TM gap above band 4 of a hexagonal photonic crystal of round rods, with plane group p3

Light in the plane of an infinite crystal obeys −∇²E = (2πν)² εE, for the field perpendicular to the plane, where ν is 1 over the vacuum wavelength. The cell is spanned by two unit vectors 120° apart. With centres in fractional coordinates, ε = 12 in a disc of radius 0.07 centred at (0, 0); ε = 12 in discs of radius 0.05 centred at (1/2, 0.1), (0.6, 1/2) and (0.9, 0.4); and ε = 1 elsewhere. Bound max ν₄(k) and min ν₅(k) over the Brillouin zone.

Bounds, including that on |k|, are rounded outwards (lower ones down, upper ones up). So are the percentages that bound gap/midgap, which come from the printed bounds on ν.

Wave vectors are listed in the reciprocal basis, so exp(2πi G·r) is periodic for integers G = (h, j), and |G|² = (4/3)[h² + hj + j²]. The discs fill f = π×0.07²/(√3/2) ≈ 0.01778 and 3×π×0.05²/(√3/2) ≈ 0.02721 of the cell. So ε has mean 1.495 and Fourier coefficients 11 × Σ f F S, where F = 2J₁(x)/x at x = 2π|G| × radius, and S is the mean of exp(−2πi G·r) over the centres. These are the first few, with each entry calculated from unrounded values:

G | G² | x | F | S | coefficient
(1, 0) | 4/3 | 0.51, 0.36 | 0.968, 0.984 | 1, −0.333 + 0.392i | 0.091 + 0.115i
(1, 1) | 4 | 0.88, 0.63 | 0.906, 0.951 | 1, −0.103 − 0.317i | 0.148 − 0.090i
(2, 0) | 16/3 | 1.02, 0.73 | 0.876, 0.936 | 1, 0.539 | 0.322
(1, 2) | 28/3 | 1.34, 0.96 | 0.791, 0.889 | 1, −0.476 + 0.830i | 0.028 + 0.221i
(2, 1) | 28/3 | 1.34, 0.96 | 0.791, 0.889 | 1, 0.270 − 0.196i | 0.226 − 0.052i
(3, 0) | 12 | 1.52, 1.09 | 0.737, 0.859 | 1, −0.333 + 0.634i | 0.058 + 0.163i
(2, 2) | 16 | 1.76, 1.26 | 0.660, 0.815 | 1, −0.064 − 0.438i | 0.113 − 0.107i

Write [g] for a function's matrix in the kept plane waves. Ritz's method, with [ε], gives upper bounds. By Cauchy–Schwarz, multiplication by a positive g is at least the operator that is [1/g]⁻¹ on those waves and 0 on the rest. Apply that to g = c − ε, with a constant c > 12. The omitted waves then decouple and see ε = c. So replacing [ε] by c − [1/g]⁻¹ gives lower bounds, so long as each omitted wave has |k + G|² ≥ cν².

Symmetry and time reversal leave 1/6 of the zone, a triangle with corners Γ = (0, 0), K′ = (2/3, −1/3) and K = (1/3, 1/3). There |k| ≤ 0.667, so c = (least omitted |G| − 0.667)²/1.13², rounded down, serves up to ν = 1.13. Where a coarse search puts the edges:

waves | next G² | c | ν₄ at K′ | ν₅ at Γ | time
13 | 16/3 | 2.11 | ≤ 0.899, no lower bound | ≤ 1.065, no lower bound | 5 ms
43 | 52/3 | 9.57 | ≤ 0.840, no lower bound | ≤ 1.030, no lower bound | 8 ms
121 | 48 | 30.7 | [0.776, 0.812] | [0.995, 1.012] | 73 ms
349 | 388/3 | 89.7 | [0.8005, 0.8051] | [1.0054, 1.0075] | 1.0 s

With 349 waves, the symmetry points and corners have:

k | vacuum ν² | ν₄ | ν₅
Γ | 0, 4/3 (×6) | [0.791, 0.796] | [1.005, 1.008]
M = (1/2, 0) | 1/3 (×2), 1 (×2), 7/3 (×4) | [0.766, 0.770] | [1.033, 1.037]
K′ | 4/9 (×3), 16/9 (×3) | [0.800, 0.806] | [1.046, 1.050]

The quadratic form is convex in k. So on a triangle, the top Ritz value in the centre's four lowest states is greatest at a corner, and bounds ν₄ from above. Five triangles give ν₄ ≤ 0.8660, as the worst cell keeps the better bound that the same test gave on a larger cell, from which it was cut:

corners | its ν there | bound kept from a larger cell
Γ, (1/3, −1/6), (1/6, 1/6) | 0.8343, 0.8107, 0.8124 | –
(1/6, 1/6), (1/3, −1/6), K | 0.8009, 0.8689, 0.8420 | 0.8660 on Γ, (1/3, −1/6), K
(1/3, −1/6), (1/2, 0), (1/3, 1/12) | 0.8245, 0.7735, 0.7933 | –
(1/3, −1/6), K′, (1/2, 0) | 0.8042, 0.8263, 0.7960 | –
(1/3, 1/12), (1/2, 0), K | 0.7858, 0.7870, 0.8348 | –

For ν₅, take the lower-bound form, replace it by its tangent in k at the centre, and add a large penalty, of rank four, on its own four lowest states there. The least eigenvalue is then at most ν₅², and concave in k, so it's least at a corner. Five triangles give ν₅ ≥ 0.9654:

corners | its ν there
Γ, (1/3, −1/6), (1/6, 1/6) | 0.9754, 0.9901, 0.9921
(1/6, 1/6), (1/3, −1/6), (1/3, 1/12) | 1.0041, 0.9882, 1.0232
(1/6, 1/6), (1/3, 1/12), K | 1.0113, 1.0212, 1.0308
(1/3, −1/6), (1/2, 0), K | 0.9654, 1.0273, 1.0017
(1/3, −1/6), K′, (1/2, 0) | 1.0047, 1.0305, 1.0095

Now bisect the worst cell repeatedly, each half keeping its parent's bound if that is better.

triangles | max ν₄ ≤ | min ν₅ ≥ | gap/midgap ≥ | time
1 + 1 | 0.8943 | 0.9092 | 1.6% | 0.4 s
5 + 5 | 0.8660 | 0.9654 | 10.8% | 2.3 s
20 + 20 | 0.8152 | 1.0019 | 20.5% | 9.9 s
80 + 80 | 0.8051 | 1.0054 | 22.1% | 39 s

So 0.8051 < ν < 1.0054 has no TM mode. Conversely ν₄ ≥ 0.8005 at K′ and ν₅ ≤ 1.0075 at Γ, which encloses both edges and limits the ratio to 22.9%. Before rounding, the cutoff's uncertainty in those two levels makes up nearly all of the enclosures' combined width. Those two Ritz states hold 75% and 28% of their electric energy where ε = 12.

TE modes fill this gap: band 2 runs from below 0.563 at M = (1/2, 0) to above 1.041 at Γ.

With 151 waves and other sizes:

radius | max ν₄ | min ν₅
0.055, 0.035 | [0.884, 0.951] | [1.045, 1.073]
0.065, 0.045 | [0.798, 0.852] | [1.008, 1.030]
0.075, 0.055 | [0.738, 0.769] | [0.975, 0.993]
0.085, 0.065 | [0.679, 0.703] | [0.945, 0.962]

Raising ε anywhere lowers every frequency, so 0.852 < ν < 0.975 stays free of TM modes even if each radius errs independently by up to 0.005.